Ground-state bootstrap of two coupled Kerr oscillators and one linear mode

Bosonic modes a, b and c have, with no cut-off on the number of quanta,
  H = a†²a² + b†²b² + 2c†c + (a†b + b†a) + (a†c + c†a).
Bound its lowest eigenvalue E₀ on both sides.

Bounds, including derived ones, are rounded outwards (lower ones down, upper ones up). Widths and growth factors come from the printed numbers.

H conserves a†a + b†b + c†c. Means are taken in a ground state, averaged over all phase rotations that fix H and complex conjugation, so they are real. The equations of motion are
  [a, H] = 2a†a² + b + c
  [b, H] = 2b†b² + a
  [c, H] = a + 2c
Stationarity, ⟨[O, H]⟩ = 0, gives
  O = a†b: −2⟨a†b†a²⟩ + 2⟨b†²ab⟩ + ⟨a†a⟩ − ⟨b†b⟩ − ⟨c†b⟩ = 0
  O = c†a: 2⟨a†c†a²⟩ − ⟨a†a⟩ − 2⟨c†a⟩ + ⟨c†b⟩ + ⟨c†c⟩ = 0
No operator lowers the ground energy, so ⟨O†[H, O]⟩ ≥ 0:
  O = a: −2⟨a†²a²⟩ − ⟨b†a⟩ − ⟨c†a⟩ ≥ 0
  O = a†: 2⟨a†²a²⟩ + 4⟨a†a⟩ + ⟨b†a⟩ + ⟨c†a⟩ ≥ 0
  O = b: −2⟨b†²b²⟩ − ⟨b†a⟩ ≥ 0
  O = b†: 2⟨b†²b²⟩ + ⟨b†a⟩ + 4⟨b†b⟩ ≥ 0
  O = a†a: −⟨b†a⟩ − ⟨c†a⟩ ≥ 0
  O = a†b: 2⟨a†²b†a²b⟩ − 2⟨a†b†²ab²⟩ − ⟨a†b†a²⟩ + 4⟨a†b†ab⟩ + ⟨b†²ab⟩ + ⟨b†c†ab⟩ − 2⟨b†²b²⟩ − ⟨b†a⟩ ≥ 0

For a short certificate, H equals −1.81 + Σ v†Gv, where the positive pivots of G's Gaussian elimination show that it is a sum of squares:
  v = (b†b, b†a, a†b, a†a, 1), G = [0.761, 0.22, −0.436, −0.34, −0.5115; 0.22, 0.216, −0.161, −0.427, 0.321; −0.436, −0.161, 0.262, 0.274, 0.185; −0.34, −0.427, 0.274, 0.879, −0.798; −0.5115, 0.321, 0.185, −0.798, 1.81], pivots ≈ 0.76, 0.15, 0.0042, 0.015, 0.0087
    v†Gv = 0.879a†²a² − 0.153(a†²ab + a†b†a²) − 0.161(a†²b² + b†²a²) − 0.202a†b†ab − 0.216(a†b†b² + b†²ab) + 0.761b†²b² − 0.501a†a + (a†b + b†a) + 1.81
  v = (c, a), G = [2, 1; 1, 0.501], pivots ≈ 2.0, 0.0010
    v†Gv = 0.501a†a + (a†c + c†a) + 2c†c
  v = (b², ab, a²), G = [0.239, 0.216, 0.161; 0.216, 0.202, 0.153; 0.161, 0.153, 0.121], pivots ≈ 0.24, 0.0068, 0.0043
    v†Gv = 0.121a†²a² + 0.153(a†²ab + a†b†a²) + 0.161(a†²b² + b†²a²) + 0.202a†b†ab + 0.216(a†b†b² + b†²ab) + 0.239b†²b²
So E₀ ≥ −1.81.

By themselves, squares O†O with O above weight 2 add nothing, since their leading terms can't cancel. They count in the rows that impose both ⟨O†O⟩ ≥ 0 and ⟨O†[H, O]⟩ ≥ 0. The weights are 1 for a and b and 2 for c. The table has the least and greatest ⟨H⟩ that the constraints allow, for all O up to a weight, from exactly checked semidefinite duals. The width between them is relative to 0.847, the best upper bound's gain over the best coherent state, whose energy is about −0.799.

constraints | free moments | lower | upper | width | seconds
squares only | 12 | −1.792 | none | — | 0.05
both, weight 2 | 18 | −1.789 | −0.306 | 1.8 | 0.1
both, weight 3 | 45 | −1.659 | −1.220 | 0.52 | 0.6
both, weight 4 | 88 | −1.645751312 | −1.645751311 | 1.2×10⁻⁹ | 2

A trial state with 18 oscillator states a mode gives E₀ ≤ −1.645751311. With constraints left out at weight 3, each bound's distance from the opposite end of the best interval, [−1.645751312, −1.645751311], grows by the factor in brackets:

restriction | lower | upper
O above weight 2 only annihilates | −1.788 (×11) | −0.306 (×3.1)
O above weight 2 has at most one creation operator | −1.660 (×1.1) | −0.393 (×2.9)
no O above weight 2 mixes modes | −1.766 (×9.1) | −0.536 (×2.6)
⟨O†[H, O]⟩ ≥ 0 only to weight 2, stationarity kept | −1.722 (×5.8) | −0.370 (×3.0)
⟨O†O⟩ only to weight 2 | −1.777 (×9.9) | −1.130 (×1.2)

With ⟨H⟩ at most the trial state's energy, the constraints bound other means, beside uncertified values.

mean of | certified at weight 3 | an optimum with squares only
a†a | [0.98, 1.14] | 1.09
b†b | [0.85, 0.99] | 0.90
c†c | [0.154, 0.225] | 0.27
a†²a² | [0.31, 0.52] | 0.38
a†b + b†a | [−1.92, −1.67] | −1.83
a†b†ab | [0.59, 0.86] | 0.73

The best coherent state, rounded to a = −0.8, b = 0.7 and c = 0.4, gives E₀ ≤ −0.790. On the Fock states |0, 1, 1⟩, |0, 2, 0⟩, |1, 0, 1⟩, |1, 1, 0⟩, |2, 0, 0⟩,
  H = [2, 0, 1, 1, 0; 0, 2, 0, √2, 0; 1, 0, 2, 0, √2; 1, √2, 0, 0, √2; 0, 0, √2, √2, 2],
and the vector (−0.36, −0.39, 0.3, 1, −0.51) gives E₀ ≤ −1.624. The ratio ⟨a†²a²⟩/⟨a†a⟩² is in [0.23, 0.55], so the number distribution is narrower than Poisson's.